Chiral XY chain in the potential 2(1 − cos x)

An infinite classical chain has planar spins at angles xᵢ, and H = Σ [W(xᵢ₊₁ − xᵢ) + V(xᵢ)], with W(d) = 1 − cos(d − a) and V(x) = 2(1 − cos x). Bound the least energy per site, E₀, over all configurations and mean twists, for a = 35°, 65°, 80°, 105°, 130° and 160°.

Bounds are rounded outwards (lower ones down, upper ones up). Gaps come from the printed bounds.

Give the link from x to y the energy W(y − x) + (V(x) + V(y))/2 + u(y) − u(x). For any bounded u the last two terms telescope, so the cheapest link bounds E₀ from below. The symmetry (x, y) → (−y, −x) allows an odd u, so take u = Σ bₘ sin mx, with m = 1 to n. A linear program chooses the bₘ, and interval arithmetic on a refined grid, with a bound on the curvature between its points, proves each minimum. By periodicity only |y − x − a| ≤ π matters.

For a = 35°, the trial state, from a search of periodic ones, has every x = 0°. It gives E₀ ≤ 0.18085. With u = 0 a cheapest link runs from about −12° to 12°, and changes sin x by 0.42, which a chain cannot do on average. Percentages are relative to the upper bound.

n | bₘ | lower bound | gap
0 | – | 0.0619 | 66%
1 | 0.58 | 0.18083 | 0.011%

For a = 65°, the trial state has every x = 0°. It gives E₀ ≤ 0.57739. With u = 0 a cheapest link runs from about −22° to 22°, and changes sin x by 0.75.

n | bₘ | lower bound | gap
0 | – | 0.211 | 63%
1 | 0.9 | 0.57736 | 0.0052%

For a = 80°, the trial state has every x = 0°. It gives E₀ ≤ 0.82636. With u = 0 a cheapest link runs from about −27° to 27°, and changes sin x by 0.91.

n | bₘ | lower bound | gap
0 | – | 0.319 | 61%
1 | 1.0 | 0.82617 | 0.023%

For a = 105°, the trial state has every x = 0°. It gives E₀ ≤ 1.25882. With u = 0 a cheapest link runs from about −35° to 35°, and changes sin x by 1.1.

n | bₘ | lower bound | gap
0 | – | 0.542 | 57%
1 | 0.767 | 1.2054 | 4.2%
2 | 0.6957, 0.1341 | 1.25869 | 0.010%

For a = 130°, the trial state takes x = 69.3°, 290.7°, 360° and repeats 360° further on, a mean step of 120°. It gives E₀ ≤ 1.54393, while states with mean steps of 102.9° and 90° lie 0.80% and 1.4% higher (such comparisons use unrounded energies, and omit rivals with periods over 7 sites, which can lie closer or slightly lower). With u = 0 a cheapest link runs from about −43° to 43°, and changes sin x by 1.4.

n | bₘ | lower bound | gap
0 | – | 0.817 | 47%
1 | 0.47 | 1.383 | 10%
2 | 0.292, 0.178 | 1.5255 | 1.2%
3 | 0.4666, −0.0038, 0.0996 | 1.53976 | 0.27%
5 | not listed | 1.54357 | 0.023%

For a = 160°, the trial state takes x = 57.9°, 302.1° and repeats 360° further on, a mean step of 180°. It gives E₀ ≤ 1.52822, while states with mean steps of 154.3° and 144° lie 4.9% and 6.9% higher. With u = 0 a cheapest link runs from about −53° to 53°, and changes sin x by 1.6.

n | bₘ | lower bound | gap
0 | – | 1.208 | 21%
1 | 0.176 | 1.4839 | 2.9%
2 | 0.0257, 0.1469 | 1.52720 | 0.067%

The lower bounds took 2 s.